Whole electrons as constraints: triplet dibromocarbene (CBr₂) as the C–Br1 bond stretches, (6e, 6o)

The model geometry, chosen for the triplet, is C2v, with these bond lengths in Å: each C–Br 1.82. Angle: Br1–C–Br2 130°. From there C–Br1 is set to r = 1.82, 3.6, 4.6 and 5.8 Å, the pieces moving rigidly. At each point H is the Coulomb Hamiltonian of 6 electrons in the 6 active orbitals of a ³A″ CASSCF/cc-pVDZ solution, with 35 inner orbitals (25 a′, 10 a″) kept full. This finite model is defined by its integrals in double precision, and its lower bounds say nothing about the continuum.

The active orbitals are rotated to diagonalize their Löwdin population on one side of the bond, A (Br1), assigned to A if that exceeds ½, and made natural within each side. At 5.8 Å, A has orbital 1 of these (Cs labels):
1 (a′): Br1 4p
2 (a′): σ(C–Br2); Br2 4p 55%, C 2s 24%
3 (a′): on C; C 2s 65%, C 2p 30%
4 (a″): C 2pπ
5 (a′): C 2p
6 (a′): σ*(C–Br2); C 2p 48%, Br2 4p 36%

E(r) is H's lowest triplet eigenvalue, in millihartree (mEh) from −5182.567 hartree, and the stretching energy is E(5.8 Å) − E(1.82 Å). Do the density-matrix lower bounds share out fractions of an electron, and what does it buy to forbid that?

Energy bounds are rounded outwards (lower ones down, upper ones up). The gaps and percentages that follow come from the printed numbers, and are rounded up where marked ≤.

⟨H⟩ is linear in the one- and two-electron density matrices (the moments), so its minimum under conditions that every state obeys is a lower bound, here certified in interval arithmetic. The minimizing moments are called the optimum. With annihilators a, occupations n = a†a and their total N, ⟨B†B⟩ ≥ 0 for any linear combination B of monomials aa (D), a†a† (Q) or a†a (G). For aaa (T1) or a†aa (T2), the three-electron terms cancel in ⟨B†B + BB†⟩ ≥ 0. With S_z = S = 1, the sum rules are ⟨X(N↑ − 4)⟩ = ⟨X(N↓ − 2)⟩ = ⟨XS₊⟩ = 0 for X = 1 or a†a.

A count K, meaning a sum of occupations with integer coefficients, has integer eigenvalues, so ⟨(K − j)(K − j − 1)⟩ ≥ 0 for every whole j. This cut is linear in the moments. It says that if ⟨K⟩ has the fractional part f, then K's variance is at least f(1 − f), where G only asks for 0.

Full CI gives a numerically exact trial state Ψ, and a stretching energy of 58.502 mEh. Each lower bound below is followed by its gap to the trial energy, as a share of that. N_A counts the active electrons on A, and is listed by its mean and variance (rounded and uncertified).
r | E ≤ | N_A in Ψ | E ≥ by DQG | its N_A | E ≥ by DQG+T1+T2 | its N_A
1.82 Å | −0.358 | 1.140, 0.390 | −2.80 (4.2%) | 1.140, 0.387 | −0.382 (0.041%) | 1.140, 0.390
3.6 Å | 57.683 | 1.002, 0.004 | 55.18 (4.3%) | 1.003, 0.005 | 57.681 (≤ 0.0035%) | 1.002, 0.004
4.6 Å | 57.924 | 1.000, 0.000 | 55.59 (4.0%) | 1.000, 0.000 | 57.923 (≤ 0.0018%) | 1.000, 0.000
5.8 Å | 58.144 | 1.000, 0.000 | 55.81 (4.0%) | 1.000, 0.000 | 58.143 (≤ 0.0018%) | 1.000, 0.000
At 5.8 Å neither optimum clearly breaks the cut for N_A, but other counts can still be too sharp.

At 5.8 Å, Ψ has the leading weights |122100⟩ 0.957, |120120⟩ 0.025, |102102⟩ 0.0073, |120102⟩ 0.0034 (digits are occupations), and the mean occupations 1.00, 1.98, 1.94, 1.00, 0.05, 0.03. The DQG optimum has 1.00, 1.97, 1.93, 1.00, 0.06, 0.03. A search over coefficients 0 and ±1 now adds, at first one at a time, cuts that are violated by over 0.001 (n with no arrow counts both spins). Each line describes the optimum under the cuts above it, only the first few are shown, and a sum marked ≈ was taken before rounding. From DQG, each line's cut is the best of up to six tried.

From DQG, where E ≥ 55.81:
K = n₁ + n₃↓ + n₄ has the mean 2.9643 and the variance 0.0331, below 0.9643×0.0357 = 0.0344 (in Ψ, 2.9688 and 0.0302). Imposing ⟨(K − 2)(K − 3)⟩ ≥ 0 gives E ≥ 55.82, with 0.4% of the gap closed.
K = n₁ + n₂↑ + n₄ has the mean 2.9886 and the variance 0.0096, below 0.9886×0.0114 = 0.0113 (in Ψ, 2.9900 and 0.0100). Imposing ⟨(K − 2)(K − 3)⟩ ≥ 0 gives E ≥ 55.83, with 0.9% of the gap closed so far.
K = n₂↓ + n₅↓ + n₆↑ has the mean 1.0304 and the variance 0.0282, below 0.0304×0.9696 = 0.0295 (in Ψ, 1.0311 and 0.0310). Imposing ⟨(K − 1)(K − 2)⟩ ≥ 0 gives E ≥ 55.84, with 1.3% of the gap closed so far.
K = n₄ + n₅↑ + n₆↓ − n₁ − n₆↑ has the mean 0.0332 and the variance 0.0310, below 0.0332×0.9668 = 0.0321 (in Ψ, 0.0252 and 0.0296). Imposing ⟨K(K − 1)⟩ ≥ 0 gives E ≥ 55.85, with 1.7% of the gap closed so far.

At 3.6 Å, the orbitals are 1 [Br1 4p, a′], 2 [σ(C–Br2), a′], 3 [on C, a′], 4 [C 2pπ, a″], 5 [C 2p, a′] and 6 [σ*(C–Br2), a′], with the first on A. Ψ has the leading weights |122100⟩ 0.953, |120120⟩ 0.024, |102102⟩ 0.0073, |120102⟩ 0.0034, and the mean occupations 1.00, 1.98, 1.94, 1.00, 0.05, 0.03. The DQG optimum has 1.00, 1.97, 1.93, 1.00, 0.06, 0.03.

From DQG, where E ≥ 55.18:
K = n₂ + n₃↑ + n₅ + n₆ − n₄ has the mean 2.0368 and the variance 0.0332, below 0.0368×0.9632 = 0.0354 (in Ψ, 2.0315 and 0.0307). Imposing ⟨(K − 2)(K − 3)⟩ ≥ 0 gives E ≥ 55.19, with 0.4% of the gap closed.
K = n₁ + n₂↓ + n₃ + n₅ + n₆ − n₄ has the mean 3.0119 and the variance 0.0101, below 0.0119×0.9881 = 0.0118 (in Ψ, 3.0101 and 0.0100). Imposing ⟨(K − 3)(K − 4)⟩ ≥ 0 gains next to nothing.

The lower bounds after up to 6 such cuts each, with the share of each gap that the cut for N_A alone closes, and that all of them close (– if the search found none violated by over 0.001 at the start, or there was no gap):
r | DQG and cuts | N_A alone | all cuts | DQG+T1+T2 and cuts | N_A alone | all cuts
1.82 Å | −2.80 (4.2%) | – | – | −0.382 (0.041%) | – | –
3.6 Å | 55.20 (4.2%) | – | 0.8% | 57.681 (≤ 0.0035%) | – | –
4.6 Å | 55.61 (4.0%) | – | 0.9% | 57.923 (≤ 0.0018%) | – | –
5.8 Å | 55.85 (3.9%) | – | 1.7% | 58.143 (≤ 0.0018%) | – | –

At 5.8 Å, DQG with cuts (6.2 s, the whole search included) is still looser than DQG+T1+T2 without (4.5 s). In this orbital space the stretching energy is at least 55.81 − (−0.358) = 56.168 mEh by DQG, and at least 58.143 − (−0.358) = 58.501 by DQG+T1+T2.